Replacing the long-range repulsion in a C₁₂H₁₂ non-Kekulé diradical with one square by a short-range lower bound

The molecule is C₁₂H₁₂, with the SMILES [CH2]C=CC(=CC=C)C1=CC([CH2])=C1. Its 12 carbons, numbered in that order, have one π orbital each, and the 12 bonds are 1–2–…–7, 8–9–10–11, 4–8, 8–12 and 10–12. The Hamiltonian is H = −t Σ hᵢⱼ + U Σ nᵢ↑nᵢ↓ + Σ Vᵢⱼ(nᵢ − 1)(nⱼ − 1), where hᵢⱼ = Σσ (c†ᵢσ cⱼσ + h.c.) hops along a bond. Here t = 2.4 eV and U = 11.26 eV. The geometry is idealized as flat, with bonds of 1.4 Å, regular rings, radial bonds from the rings and 120° angles in the chains; 1–2–3–4, 2–3–4–5, 8–4–5–6, 3–4–8–9 and 4–5–6–7 are trans. The last sum has each pair of atoms once. At r Å apart, Vᵢⱼ is Ohno's form U/√(1 + (Ur/14.4)²) rounded to 0.01 eV, which at the shortest distances gives 7.59 eV at 1.40 Å, 6.11 eV at 1.98 Å and 5.25 eV at 2.425 Å.

E₀ is the lowest energy of this finite Pariser–Parr–Pople model with 12 π electrons. How much of the repulsion can a short-range model keep, while staying below it as an operator?

Bounds are rounded outwards (lower ones down, upper ones up), and the uniform repulsion W is rounded down. Errors come from the printed numbers.

Up to one-body terms the repulsion is ½Σᵢⱼ Vᵢⱼnᵢnⱼ, with Vᵢᵢ = U. Some of its rows are:
atom 1: 11.26, 7.59, 5.25, 3.67, 2.87, 2.77, 2.20, 3.28, 2.52, 2.57, 2.15, 3.38
atom 2: 7.59, 11.26, 7.59, 5.25, 3.67, 3.28, 2.51, 4.68, 3.30, 3.31, 2.61, 4.70
atom 3: 5.25, 7.59, 11.26, 7.59, 5.25, 4.68, 3.28, 5.25, 3.60, 3.24, 2.50, 4.30
atom 4: 3.67, 5.25, 7.59, 11.26, 7.59, 5.25, 3.67, 7.59, 4.99, 3.98, 2.91, 4.99
atom 5: 2.87, 3.67, 5.25, 7.59, 11.26, 7.59, 5.25, 5.25, 4.30, 3.24, 2.50, 3.60
atom 6: 2.77, 3.28, 4.68, 5.25, 7.59, 11.26, 7.59, 3.67, 3.08, 2.50, 2.03, 2.79

Put xᵢ = nᵢ − 1, so that Σxᵢ = 0; all eigenvalues below are on such neutral vectors. If V − W is positive semidefinite on them, dropping ½x·(V − W)x can only lower the energy. This is Onsager's argument, and it leaves the repulsion W and a one-body potential. The simpler model's ground state, tried in the full H, also gives an upper bound. A uniform on-site W can be as large as V's least eigenvalue, 1.721 eV, whose charge pattern is (0.03, −0.10, 0.27, −0.53, 0.27, −0.14, 0.04, 0.52, −0.31, 0.29, −0.07, −0.28). With W = 1.72 eV, the dropped term's mean in H's numerical ground state is spread over V's eigenvectors as follows.

eigenvalue v | ⟨x²⟩ along it | ½(v − 1.72)⟨x²⟩
1.721 | 0.6262 | 0.0003
2.148 | 0.5532 | 0.118
2.761 | 0.5685 | 0.296
2.877 | 0.5424 | 0.314
3.825 | 0.4745 | 0.499
4.709 | 0.3244 | 0.485
5.325 | 0.3134 | 0.565
6.734 | 0.2225 | 0.558
10.772 | 0.1714 | 0.776
15.138 | 0.0624 | 0.419
19.686 | 0.0378 | 0.340

A small semidefinite program then chooses, for each of three ranges, a W that is positive semidefinite on neutral vectors and makes that mean nearly least, and V − W ⪰ 0 is checked exactly after rounding. The longest-ranged W is not shown. The table has each entry where some W isn't 0.

atom or pair | V | W on-site | W up to one bond
1 | 11.26 | 5.30 | 6.66
2 | 11.26 | 1.11 | 4.34
3 | 11.26 | 3.06 | 3.81
4 | 11.26 | 0.36 | 3.62
5 | 11.26 | 3.46 | 3.91
6 | 11.26 | 0.28 | 4.63
7 | 11.26 | 5.88 | 6.69
8 | 11.26 | 1.24 | 3.58
9 | 11.26 | 2.52 | 4.63
10 | 11.26 | 0.08 | 3.87
11 | 11.26 | 5.56 | 6.43
12 | 11.26 | 3.24 | 4.35
1–2 | 7.59 | 0 | 2.15
2–3 | 7.59 | 0 | 0.97
3–4 | 7.59 | 0 | 1.10
4–5 | 7.59 | 0 | 1.07
4–8 | 7.59 | 0 | 1.16
5–6 | 7.59 | 0 | 1.02
6–7 | 7.59 | 0 | 2.38
8–9 | 7.59 | 0 | 1.17
8–12 | 7.59 | 0 | 1.31
9–10 | 7.59 | 0 | 1.06
10–11 | 7.59 | 0 | 2.04
10–12 | 7.59 | 0 | 0.97

Each interacting model's energy is certified by Barta's inequality in Lieb's cone of spin-reflection-positive states, in about 4.5 s. The best determinant found, which breaks spin symmetry with |n↑ − n↓| up to 0.67, gives −22.593 eV, which is 1.396 eV above the last row's upper bound. Errors are measured from that bound, as shares of this correlation energy.

W | largest eigenvalue of V − W | dropped term's mean in H's state | Σ⟨nᵢ↑nᵢ↓⟩ in the simpler model | E₀ ≥ | E₀ ≤ | lower bound's error
none (Hartree) | 19.69 | 7.720 | degenerate | −33.799 | – | 703%
uniform on-site | 17.97 | 4.370 | 2.46 | −29.265 | −22.764 | 378%
on-site | 17.32 | 3.004 | 2.23 | −27.550 | −23.240 | 255%
up to one bond | 12.40 | 1.477 | 2.11 | −25.611 | −23.818 | 116%
up to two bonds | 6.25 | 0.788 | 2.02 | −24.824 | −23.937 | 60%
all of V | 0.00 | 0.000 | 1.95 | −23.990 | −23.989 | –

Cutting V off in the fluctuations x, while keeping the one-body potential, isn't safe. Taking U alone or U and the bonds' Vᵢⱼ as W leaves least eigenvalues of −9.54 and −10.51 eV in V − W, and gives energies of about −14.052 and −34.448 eV, the first of which is above E₀.